Seven quantum particles joined as a network of 9 bonds: bounds from springs

Seven distinguishable particles of mass 1 move in the three-dimensional continuum at zero total momentum. They are bonded along 12, 13, 14, 24, 26, 34, 36, 37, 56, and H = Σpᵢ²/2mᵢ + Σ_bonds v(r), with ħ = 1. Bound the ground-state energy E for v = ln r and v = r.

Bounds are rounded outwards (lower ones down, upper ones up), and the constants in their formulas in the safe direction; error margins can move even an exact value by one in its last digit. Percentages come from the printed numbers.

If the kinetic energy is at least Σap², with each p conjugate to its bond, then E is at least the sum of the lowest levels e(a) of ap² + v. The naive split divides each particle's 1/2m equally among its bonds. Any springs kr²/2 on the bonds give a split that wastes nothing: if their ground state has ⟨r²⟩ = (3/2)D on a bond, then a = kD²/2 and p = Σₗ⟨rₗ·r⟩pₗ/⟨r²⟩ (optimized Hall–Post). In the tables D, a and e are rounded down in turn, and sums count each bond of a row. For k = 1 the normal modes' z = ω² solve (z − 1)(z − 3)(z − 4)(z³ − 10z² + 27z − 14) = 0, and are 0.677, 1, 3, 3.64, 4, 5.68, so Σω = ΣD ≈ 9.85.
bonds | naive a | D | a
12, 24 | 1/6 + 1/6 = 1/3 | 1.027327 | 0.527700
13, 34 | 1/6 + 1/8 = 7/24 | 1.002873 | 0.502877
14 | 1/6 + 1/6 = 1/3 | 0.999999 | 0.499999
26 | 1/6 + 1/6 = 1/3 | 1.094116 | 0.598544
36 | 1/8 + 1/6 = 7/24 | 1.065350 | 0.567485
37 | 1/8 + 1/2 = 5/8 | 1.303285 | 0.849275
56 | 1/2 + 1/6 = 2/3 | 1.323427 | 0.875729

For v = ln r, scaling gives e(a) ≥ 1.04433 + (ln a)/2. The best springs obey k ∝ 1/D, solved by iteration (0.06 s) and rounded.
bond | naive e | e at k = 1 | tuned k | D | a | e
12 (×2) | 0.4950 | 0.72471 | 0.96 | 1.05077 | 0.52997 | 0.72686
13 (×2) | 0.4282 | 0.70062 | 0.98 | 1.02478 | 0.51458 | 0.71212
14 | 0.4950 | 0.69775 | 1 | 1.00758 | 0.50760 | 0.70529
26 | 0.4950 | 0.78770 | 0.86 | 1.17206 | 0.59070 | 0.78110
36 | 0.4282 | 0.76105 | 0.88 | 1.14148 | 0.57330 | 0.76615
37 | 0.8093 | 0.96264 | 0.62 | 1.62909 | 0.82271 | 0.94675
56 | 0.8415 | 0.97798 | 0.6 | 1.68626 | 0.85304 | 0.96485
Summing over bonds gives E ≥ 4.9154 (naive), 7.03778 (k = 1) and 7.04210 (tuned k). Parabolas α + 0.438 kr²/2 that touch v lie above it, so envelope theory gives Σα + (3/2)Σω ≤ −0.0903 + 13.6019 × √0.438, and E ≤ 8.9117. A Gaussian with variances sD has ⟨H⟩ ≤ 3.4005/s + 4.5 ln s + 4.0120, so E ≤ 7.2514 at s = 0.756. Write it as exp(−ρ²/4s). Any function of this hyperradius ρ sees at most −0.75567∇² + 9 ln ρ − 8.7400 in 18 dimensions, the operator that reproduces those terms, so E ≤ 7.2099.
Thus 7.04210 ≤ E ≤ 7.2099. Relative to ⟨T⟩ = 4.5, the three splits fall short by 51%, 3.8% and 3.7%, and the envelope misses by 38%. Tuning the springs closes 3% of the gap left at k = 1.

For v = r, scaling gives e(a) ≥ 2.3381 a^(1/3). The best springs obey k ∝ 1/√D, solved by iteration (0.05 s) and rounded.
bond | naive e | e at k = 1 | tuned k | D | a | e
12 (×2) | 1.621 | 1.88940 | 0.98 | 1.037143 | 0.527076 | 1.88866
13 (×2) | 1.550 | 1.85930 | 1 | 1.008543 | 0.508579 | 1.86630
14 | 1.621 | 1.85574 | 1 | 1.002509 | 0.502512 | 1.85885
26 | 1.621 | 1.97043 | 0.95 | 1.120509 | 0.596381 | 1.96805
36 | 1.550 | 1.93574 | 0.96 | 1.090186 | 0.570482 | 1.93914
37 | 1.999 | 2.21417 | 0.84 | 1.413576 | 0.839242 | 2.20542
56 | 2.042 | 2.23693 | 0.83 | 1.445663 | 0.867325 | 2.22975
Summing over bonds gives E ≥ 15.175 (naive), 17.71041 (k = 1) and 17.71113 (tuned k). Parabolas α + 0.762 kr²/2 that touch v lie above it, so envelope theory gives Σα + (3/2)Σω ≤ 6.254 + 14.327 × √0.762, and E ≤ 18.761. A Gaussian with variances sD has ⟨H⟩ ≤ 3.5816/s + 15.225 √s, so E ≤ 17.763 at s = 0.605. Functions of its hyperradius see at most −0.79592∇² + 3.6388 ρ in 18 dimensions, so E ≤ 17.752.
Thus 17.71113 ≤ E ≤ 17.752. Relative to the best upper bound, the three splits fall short by 15%, 0.23% and 0.23%, and the envelope misses by 5.7%. Tuning the springs closes 2% of the gap left at k = 1.